Limits on short-range order in an alloy on the compressed body-centred tetragonal lattice

The infinite compressed body-centred tetragonal lattice consists of the integer points (x, y, z) with all three coordinates even or all odd, with metric R² = 2x² + 2y² + z². A fraction θ of the sites hold solute atoms (n = 1), and the rest host atoms (n = 0). Each symmetry class of pairs has a mean P = ⟨nᵢnⱼ⟩ and a Warren–Cowley parameter α = (P − θ²)/(θ − θ²).

class | R² | example | pairs per site
1 | 4 | (0,0,0) to (0,0,2) | 1
2 | 5 | (0,0,0) to (1,1,1) | 4
3 | 8 | (0,0,0) to (2,0,0) | 2
4 | 12 | (0,0,0) to (2,0,2) | 4

Bound α₄ from both sides, over all arrangements with (θ, α₁, α₂, α₃) = (1/4, 0.3, 0.2, 0.6), (1/2, 0.25, −0.5, 0.6), (1/5, −0.25, 0, 0.2), (2/5, −0.3, −0.2, −0.35) or (1/4, −0.3, −0.1, −0.25).

An inequality that holds in every state of a small cluster can be averaged over all the cluster's symmetry images. That makes it a linear constraint on the moments (θ, P₁, P₂, P₃, P₄) in any configuration, periodic or not. Below, a, b, c, … are the values on a cluster's sites, in order, and brackets give the classes of their pairs. Coexisting domains of periodic structures attain any weighted mean of their moments.

For (1/4, 0.3, 0.2, 0.6), P = (1 + 3α)/16.
Trivially P₁ ≥ 0, so α₁ ≥ −1/3. Let I be solute atoms only where 3x + 3y + 2z ≡ 0 mod 12 (6-site cell, space group Cmmm), with moments (1/6, 0, 0, 0, 0). Let II be solute atoms only where x − z ≡ 0 mod 4 (2-site cell, space group C2/m), with moments (1/2, 0, 1/4, 1/4, 1/4). The mixture (3/4) I + (1/4) II attains it.
On the pair a (0,0,0), b (0,0,2) [in class 1], L₁ = ⟨b(1−a)⟩ = θ − P₁ ≥ 0.
P₁ = θ − L₁ ≤ 1/4, so α₁ ≤ 1. Let III be the pure host, with moments (0, 0, 0, 0, 0). Let IV be the pure solute, with moments (1, 1, 1, 1, 1). The mixture (3/4) III + (1/4) IV attains it.

Now fix α₁ = 0.3, so that P₁ = 19/160.
Trivially P₂ ≥ 0, so α₂ ≥ −1/3. Let V be solute atoms only where z ≡ 0 mod 3 (3-site cell, space group I4/mmm), with moments (1/3, 0, 0, 1/3, 0). Let VI be solute atoms only where x ≡ 0 mod 2 (2-site cell, space group P4/mmm), with moments (1/2, 1/2, 0, 1/2, 1/2). The mixture (59/80) I + (1/40) V + (19/80) VI attains it.
On the triangle a (0,0,0), b (1,1,1), c (0,0,2) [ac in class 1; ab, bc in 2], the integer N = a−b+c has ⟨N⟩ = θ and ⟨N²⟩ = 3θ + 2P₁ − 4P₂, so N(N−1) ≥ 0 gives L₂ = θ + P₁ − 2P₂ ≥ 0.
P₂ = (θ + P₁ − L₂)/2 ≤ 59/320, so α₂ ≤ 13/20. The mixture (99/160) III + (21/80) II + (19/160) IV attains it.

Now fix α₂ = 0.2, so that P₁ = 19/160 and P₂ = 1/10.
Trivially P₃ ≥ 0, so α₃ ≥ −1/3. Let VII be solute atoms only where x + y + z ≡ 0, 1 mod 4 (4-site cell, space group I4₁/amd), with moments (1/2, 0, 1/4, 0, 1/2). Let VIII be solute atoms only where x − y ≡ 0 mod 4 (2-site cell, space group Cmmm), with moments (1/2, 1/2, 1/4, 0, 0). The mixture (3/10) III + (3/10) I + (13/80) VII + (19/80) VIII attains it.
On (0,0,0), (2,0,0) [in class 3], L₃ = ⟨b(1−a)⟩ = θ − P₃ ≥ 0.
P₃ = θ − L₃ ≤ 1/4, so α₃ ≤ 1. Let IX be solute atoms only where z ≡ 0, 1 mod 4 (4-site cell, space group P4/nmm), with moments (1/2, 0, 1/4, 1/2, 0). The mixture (171/320) III + (21/80) IX + (27/160) VI + (11/320) IV attains it.

Now fix α₃ = 0.6, so that P₁ = 19/160, P₂ = 1/10 and P₃ = 7/40.
On (0,0,0), (2,0,0), (0,0,2) [ac in 1; ab in 3; bc in 4], (b+c−a)(b+c−a−1) ≥ 0 gives L₄ = θ − P₁ − P₃ + P₄ ≥ 0.
P₄ = P₁ + P₃ + L₄ − θ ≥ 7/160, so α₄ ≥ −1/10. The mixture (79/160) III + (3/160) V + (1/4) IX + (7/80) VI + (3/20) VIII attains it.
On the sites of L₄, (a−b+c)(a−b+c−1) ≥ 0 gives L₅ = θ + P₁ − P₃ − P₄ ≥ 0.
P₄ = θ + P₁ − P₃ − L₅ ≤ 31/160, so α₄ ≤ 7/10. The mixture (171/320) III + (3/20) VII + (9/80) IX + (27/160) VI + (11/320) IV attains it. These bounds on α₄ span 60% of a lone pair's range, −1/3 to 1.

For (1/2, 0.25, −0.5, 0.6), P = (1 + α)/4, so P₁ = 5/16, P₂ = 1/8 and P₃ = 2/5.
On (0,0,0), (1,1,1), (2,0,2) [ab, bc in 2; ac in 4], (a+b+c−1)(a+b+c−2) ≥ 0 gives L₆ = 1 − 3θ + 2P₂ + P₄ ≥ 0.
P₄ = 3θ + L₆ − 1 − 2P₂ ≥ 1/4, so α₄ ≥ 0. Let X be solute atoms only where 3x + 3y + 2z ≡ 0, 2, 8 mod 12 (6-site cell, space group Amm2), with moments (1/2, 1/6, 1/6, 1/3, 1/6). The mixture (9/40) IX + (9/40) X + (17/40) VI + (1/8) VIII attains it.
P₄ = θ + P₁ − P₃ − L₅ ≤ 33/80, so α₄ ≤ 13/20. The mixture (1/32) III + (1/5) VII + (7/40) IX + (9/16) VI + (1/32) IV attains it. These bounds on α₄ span 33% of a lone pair's range, −1 to 1.

For (1/5, −0.25, 0, 0.2), P = (1 + 4α)/25, so P₁ = 0, P₂ = 1/25 and P₃ = 9/125.
Trivially P₄ ≥ 0, so α₄ ≥ −1/4. Let XI be solute atoms only at (0,0,0), with periods (1,1,1), (−1,−1,3), (−2,2,2) (4-site cell, space group C2/m), with moments (1/4, 0, 1/16, 0, 0). The mixture (3/25) III + (84/125) I + (8/125) XI + (18/125) IX attains it.
P₄ = θ + P₁ − P₃ − L₅ ≤ 16/125, so α₄ ≤ 11/20. Let XII be solute atoms only where x + y + z ≡ 0 mod 4 (4-site cell, space group I4/mmm), with moments (1/4, 0, 0, 0, 1/4). The mixture (54/125) III + (24/125) XII + (27/125) V + (4/25) VII attains it. These bounds on α₄ span 64% of a lone pair's range, −1/4 to 1.

For (2/5, −0.3, −0.2, −0.35), P = (4 + 6α)/25, so P₁ = 11/125, P₂ = 14/125 and P₃ = 19/250.
On the octahedron a (0,0,0), b (2,0,0), c (1,−1,1), d (1,1,1), e (0,0,2), f (2,0,2) [ae, bf in 1; ac, ad, bc, bd, ce, cf, de, df in 2; ab, cd, ef in 3; af, be in 4], N = a+b+c+d+e+f has ⟨N⟩ = 6θ and ⟨N²⟩ = 6θ + 4P₁ + 16P₂ + 6P₃ + 4P₄, so (N−2)(N−3) ≥ 0 gives L₇ = 3 − 12θ + 2P₁ + 8P₂ + 3P₃ + 2P₄ ≥ 0.
P₄ = (12θ + L₇ − 3 − 2P₁ − 8P₂ − 3P₃)/2 ≥ 1/4, so α₄ ≥ 3/8. Let XIII be solute atoms only where x − y + z ≡ 0 mod 3 (3-site cell, space group C2/m), with moments (1/3, 0, 1/12, 0, 1/6). Let XIV be solute atoms only where x + y + z ≡ 0, 2 mod 5 (5-site cell, space group C2/m), with moments (2/5, 1/5, 1/20, 1/5, 1/5). The mixture (93/250) XIII + (19/50) XIV + (28/125) VII + (3/125) VIII attains it.
On the sites of L₄, (a+b−c)(a+b−c−1) ≥ 0 gives L₈ = θ − P₁ + P₃ − P₄ ≥ 0.
P₄ = θ − P₁ + P₃ − L₈ ≤ 97/250, so α₄ ≤ 19/20. Let XV be solute atoms only at (0,0,0), with periods (0,0,2), (2,2,0), (2,−2,0) (4-site cell, space group P4/mmm), with moments (1/4, 1/4, 0, 0, 0). The mixture (44/125) XII + (6/125) XV + (56/125) VII + (19/125) VI attains it. These bounds on α₄ span 35% of a lone pair's range, −2/3 to 1. They rule out α₄ = 0.

For (1/4, −0.3, −0.1, −0.25), P = (1 + 3α)/16, so P₁ = 1/160, P₂ = 7/160 and P₃ = 1/64.
On the sites of L₇, N = a+b+c+d+e+f has ⟨N⟩ = 6θ and ⟨N²⟩ = 6θ + 4P₁ + 16P₂ + 6P₃ + 4P₄, so (N−1)(N−2) ≥ 0 gives L₉ = 1 − 6θ + 2P₁ + 8P₂ + 3P₃ + 2P₄ ≥ 0.
P₄ = (6θ + L₉ − 1 − 2P₁ − 8P₂ − 3P₃)/2 ≥ 29/640, so α₄ ≥ −11/120. The mixture (51/160) I + (27/80) XI + (1/40) XV + (3/64) V + (87/320) XIII attains it.
P₄ = θ + P₁ − P₃ − L₅ ≤ 77/320, so α₄ ≤ 19/20. The mixture (63/320) III + (47/80) XII + (9/320) V + (7/40) VII + (1/80) VI attains it. These bounds on α₄ span 78% of a lone pair's range, −1/3 to 1.

The searches whose results were kept took 0.04 s, with candidate clusters and inequalities already listed.